Casimir inequalities for a spin-(½, ½, 1) Heisenberg strip with three sites, two pentagons and one hexagon per cell

Each cell n ∈ ℤ has spins aₙ, bₙ and cₙ of lengths ½, ½ and 1 (ħ = 1), and

H = Σₙ [aₙ·bₙ + aₙ·bₙ₊₁ + bₙ·cₙ₊₁ + cₙ·aₙ₊₂ + cₙ·cₙ₊₁].

Bound the ground-state energy per cell, e, in exact rationals by adding angular momenta.

Bounds and percentage ranges are rounded outwards (lower ends down, upper ends up), but a fraction's decimal after ≈ is rounded to the nearest. The gap and percentages come from the printed bounds.

Averaged over n, let x = ⟨aₙ·bₙ⟩, y = ⟨aₙ·bₙ₊₁⟩, z = ⟨bₙ·cₙ₊₁ + cₙ·aₙ₊₂⟩/2 and u = ⟨cₙ·cₙ₊₁⟩, so that e = x + y + 2z + u. A block here is two groups of spins, with one coupling inside each and one between them. The pairs in a group of total length A add up to [A(A + 1) − Σs(s + 1)]/2, and groups of lengths A ≥ B have a scalar product in [−B(A + 1), AB]. A block's lowest level, averaged over its images under the lattice's symmetries, is a linear inequality on the means, and a linear program combines these.

Single bonds give x ≥ −3/4, y ≥ −3/4, z ≥ −1 and u ≥ −2, so e ≥ −3/4 − 3/4 − 2 − 2 = −11/2 = −5.5.

Blocks of three spins:
- b₁·(a₁ + c₂) ≥ −½×(3/2 + 1), so x + z ≥ −5/4 (the last optimum had −7/4).
- b₂·(a₁ + c₃) ≥ −½×(3/2 + 1), so y + z ≥ −5/4 (was −7/4).
- c₂·(c₁ + c₃) ≥ −1×(2 + 1), so u ≥ −3/2 (was −2).
Then e = (x + z) + (y + z) + u ≥ −5/4 − 5/4 − 3/2 = −4. An optimal point is x = −1/2, y = −1/2, z = −3/4, u = −3/2.

Blocks of four spins:
- b₂·(a₁ + a₂ + c₃) ≥ −½×(2 + 1), so x + y + z ≥ −3/2 (was −7/4).
- c₂·(b₁ + c₁ + c₃) ≥ −1×(5/2 + 1), so z + 2u ≥ −7/2 (was −15/4).
- c₂·(b₁ + c₁ + a₄) ≥ −1×(2 + 1), so 2z + u ≥ −3.
Then e = (x + y + z) + (1/3)(z + 2u) + (1/3)(2z + u) ≥ −3/2 − 7/6 − 1 = −11/3 ≈ −3.6667. An optimal point is x = −1/4, y = −5/12, z = −5/6, u = −4/3.

Blocks of five spins:
- c₂·(b₁ + c₁ + c₃ + a₄) ≥ −1×(3 + 1), so z + u ≥ −2 (was −13/6).
Then e = (x + y + z) + (z + u) ≥ −3/2 − 2 = −7/2 = −3.5. An optimal point is x = −3/4, y = −1/4, z = −1/2, u = −3/2. Such blocks of six gain nothing in x, y, z and u alone.

Bring in the uncoupled p = ⟨aₙ·aₙ₊₁ + bₙ·bₙ₊₁⟩/2, q = ⟨aₙ·cₙ₊₁ + cₙ·bₙ₊₂⟩/2 and r = ⟨aₙ·cₙ₊₂ + cₙ·bₙ₊₃⟩/2, which must cancel in the end:
- With a₁ + a₂ + c₃ of length 0, 1 or 2, 4 b₂·(a₁ + a₂ + c₃) + a₁·a₂ + a₁·c₃ + a₂·c₃ is at least 0 − 7/4 = −7/4, −4 − 3/4 = −19/4 or −6 + 5/4 = −19/4, so 4x + 4y + 4z + p + q + r ≥ −19/4.
- With a₁ + c₂ of length ½ or 3/2, 3 b₁·(a₁ + c₂) + a₁·c₂ is at least −9/4 − 1 = −13/4 or −15/4 + 1/2 = −13/4, so 3x + 3z + q ≥ −13/4.
- With a₁ + c₃ of length ½ or 3/2, 3 b₂·(a₁ + c₃) + a₁·c₃ is at least −9/4 − 1 = −13/4 or −15/4 + 1/2 = −13/4, so 3y + 3z + r ≥ −13/4.
- With c₂ + c₃ of length 0, 1 or 2, −2 a₁·(c₂ + c₃) + c₂·c₃ is at least 0 − 2 = −2, −1 − 1 = −2 or −2 + 1 = −1, so u − 2q − 2r ≥ −2.
- a₁·a₂ ≤ ½×½, so p ≤ 1/4.
Then e = (5/23)(4x + 4y + 4z + p + q + r) + (1/23)(3x + 3z + q) + (1/23)(3y + 3z + r) + (20/23)(z + u) + (3/23)(u − 2q − 2r) − (5/23)p ≥ −95/92 − 13/92 − 13/92 − 40/23 − 6/23 − 5/92 = −155/46 ≈ −3.3696. An optimal point is x = −15/92, y = −1/4, z = −22/23, u = −24/23, p = 1/4, q = 5/46, r = 17/46.

All two-group blocks of up to six among nine consecutive spins (ordered a₁, b₁, c₁, a₂, …), with 16 unknowns, give e ≥ −3.1446 from 16 inequalities, a separate certificate that is not printed. The uncoupled p, q and r were picked with hindsight, by trying subsets of the means in this program's certificate.

From above, take products of blocks in which two groups at full length are coupled to their least total spin. The projection theorem gives the moments, and a bond between blocks has their product. Periods of 1, 2 and 3 cells were searched.
- Single spins, repeated every two cells: point a₁, b₂, c₂ up and b₁, c₁, a₂ down. Then x = −1/4, y = 1/4, z = −1/2 and u = −1, so e ≤ −2.
- Pairs: nothing lower was found.
- Up to five spins, repeated every two cells: couple c₁ + b₃ (spin 3/2) with a₃ to total spin 1, pointing up, so that ⟨c₁·a₃⟩ = −5/6, ⟨a₃·b₃⟩ = −5/12, ⟨cᶻ₁⟩ = 5/6, ⟨bᶻ₃⟩ = 5/12 and ⟨aᶻ₃⟩ = −1/4; likewise c₂ + b₄ with a₄, pointing down. Then x = −5/12, y = 5/48, z = (−2×25/72 − 2×5/6)/4 = −85/144 and u = −25/36, so e ≤ −35/16 = −2.1875.

Numerically, locally translation-invariant density matrices on 9 spins certify e ≥ −3.051 (0.7 s for the best cluster tried), and a matrix-product state of bond dimension 32 certifies e ≤ −2.766 (2 s). The gap between the rational bounds −3.1446 (from all two-group blocks) and −35/16 is 0.957, about 35% of |e| ≈ 2.766. By the numerical bounds, the rational lower bound's own error is 9 to 40% of that gap.

The matrix-product state has x = −0.4863, y = 0.0901, z = −0.6104, u = −1.1491, p = −0.0997, q = 0.3626 and r = −0.2629 (uncertified). Its excess over −155/46, which includes its own error, is the sum of each inequality's slack times its multiplier:

inequality | slack | multiplier | product
4x + 4y + 4z + p + q + r ≥ −19/4 | 0.7236 | 5/23 | 0.1573
3x + 3z + q ≥ −13/4 | 0.3225 | 1/23 | 0.0140
3y + 3z + r ≥ −13/4 | 1.4262 | 1/23 | 0.0620
z + u ≥ −2 | 0.2405 | 20/23 | 0.2091
u − 2q − 2r ≥ −2 | 0.6515 | 3/23 | 0.0850
p ≤ 1/4 | 0.3497 | 5/23 | 0.0760

These products, from the rounded means, add up to 0.6034.

With coupling J on the u bonds, e = x + y + 2z + Ju. Leaving out the uncoupled pairs, the inequalities above give:

J | optimal x, y, z, u | e ≥
0 to 1 | −1/4, −1/4, −1, −1 | −5/2 − J
1 to 4 | −3/4, −1/4, −1/2, −3/2 | −2 − (3/2)J